A four-state model of the valence s population of Ga in triplet GaN, bounded by hand

GaN has a bond of 2.02 Å, with z pointing from Ga to N. Take the Coulomb Hamiltonian Ĥ of 8 electrons (30 more are frozen) in 8 orbitals: 8σ² 9σ² 10σ² 4π² of Hartree–Fock (ROHF) in cc-pVTZ, and the 3 virtual combinations closest to the STO-3G space. A is the valence s population of Ga, the number of electrons in that atomic orbital. Atomic orbitals are the valence STO-3G functions, projected on the active orbitals and Löwdin-orthogonalized.

Keep only the ROHF determinant Φ and the normalized parts 10σ² → 5π² of ĤΦ, 10σ → 11σ of AΦ and 9σ 10σ → 5π² of ĤΦ. In that order, rounding defines a finite model. With rows separated by semicolons, the energy above Φ's, in 0.01 Eh, is
H = [0, 5, 0, 7; 5, 50, 1, −10; 0, 1, 47, 3; 7, −10, 3, 79],
and A = 1.8759 + 0.01B, with
B = [0, 0, 21, 0; 0, −74, 0, −61; 21, 0, −31, 0; 0, −61, 0, −87].
Enclose ⟨B⟩ in the lowest eigenvector ψ of H, whose eigenvalue is E₀. Bounds are rounded outwards.

The bounds on s² and 2sΔ, and the second proof's energy U, are rounded up before they are used. Widths and the percentage come from the printed numbers.

Without its first row and column, H has Gershgorin discs that start at 50 − 1 − 10 = 39, 47 − 1 − 3 = 43 and 79 − 10 − 3 = 66. By interlacing, its second eigenvalue is at least β = 39. The discs of B give −148 ≤ B ≤ 21. A trial vector with mean energy U and variance σ² is within an angle of ψ whose sine s obeys s² ≤ σ²/(σ² + (β − U)²). If B has mean b and variance Δ² in it, splitting ψ along and across it gives b − 2sΔ − s²(b + 148) ≤ ⟨B⟩ ≤ b + 2sΔ + s²(21 − b).

Φ itself has U = b = 0, σ² = 5² + 7² = 74 and Δ² = 21² = 441. So s² ≤ 74/(74 + 39²) ≈ 0.0464, 2sΔ ≤ 9.05, and ⟨B⟩ lies in [−16, 11].

First-order perturbation theory gives (1, −5/50, 0/47, −7/79), and 20 times that rounds to v = (20, −2, 0, −2). Then v·v = 408, Hv = (−24, 20, −8, 2) and Bv = (0, 270, 420, 296), so U = −524/408 ≈ −1.284314, σ² = 1044/408 − U² ≈ 0.90936, b = −1132/408 ≈ −2.775 and Δ² = 336916/408 − b² ≈ 818.1. So s² ≤ 0.90936/(0.90936 + 40.284²) ≈ 0.000561, 2sΔ ≤ 1.36, and ⟨B⟩ lies in [−4.3, −1.4].

Correcting each entry but the first by its residual over H_ii − U gives (20, −2 − 17.4/51.3, 8/48.3, −2 + 0.6/80.3), and 5 times that rounds to v = (100, −12, 1, −10). Then v·v = 10245, Hv = (−130, 1, 5, 33) and Bv = (21, 1498, 2069, 1602), so U = −13337/10245 ≈ −1.3018058, σ² = 18015/10245 − U² ≈ 0.063721, b = −29827/10245 ≈ −2.911 and Δ² = 9091610/10245 − b² ≈ 878.9. So s² ≤ 0.063721/(0.063721 + 40.302²) ≈ 3.93×10⁻⁵, 2sΔ ≤ 0.372, and ⟨B⟩ lies in [−3.29, −2.53].

A second proof needs no gap. If H + λB − L is positive, its mean in ψ gives λ⟨B⟩ ≥ L − E₀ ≥ L − U, with U = −1.3018 from the last v. Each L is just under the lowest eigenvalue of H + λB, found numerically, at the best of 12 round λ of each sign. For λ = 0.01 and L = −1.33387 that matrix is [1.33387, 5, 0.21, 7; 5, 50.59387, 1, −10.61; 0.21, 1, 48.02387, 3; 7, −10.61, 3, 79.46387]. Eliminating from the last row up, exactly but shown rounded, leaves [0.717238, 5.934639, −0.054271; 5.934639, 49.177225, 1.400559; −0.054271, 1.400559, 47.910611], then [0.717176, 5.936225; 5.936225, 49.136283], and finally 0.717176 − 5.936225²/49.136283 ≈ 1×10⁻⁵. All pivots are positive, so ⟨B⟩ ≥ (−1.33387 + 1.3018)/0.01 = −3.207.

For λ = −0.01 and L = −1.27469 that matrix is [1.27469, 5, −0.21, 7; 5, 52.01469, 1, −9.39; −0.21, 1, 48.58469, 3; 7, −9.39, 3, 81.14469]. Eliminating from the last row up, exactly but shown rounded, leaves [0.67083, 5.810035, −0.468797; 5.810035, 50.928087, 1.347158; −0.468797, 1.347158, 48.473777], then [0.666297, 5.823063; 5.823063, 50.890647], and finally 0.666297 − 5.823063²/50.890647 ≈ 4×10⁻⁶. All pivots are positive, so ⟨B⟩ ≤ (−1.27469 + 1.3018)/(−0.01) = −2.711.

The second proof's interval is 1.5 times narrower than the first proof's best. Together they put ⟨B⟩ in [−3.207, −2.711], and this model's ⟨A⟩ in [1.84383, 1.84879]. Diagonalization (uncertified) gives E₀ = −1.30265, a second eigenvalue of 45.5 against β = 39, and ⟨B⟩ = −2.956, of whose size the width is 17%. With all ³A₂ states of these orbitals, ⟨A⟩ would be 1.833; the bounds cover neither the truncation nor the rounding.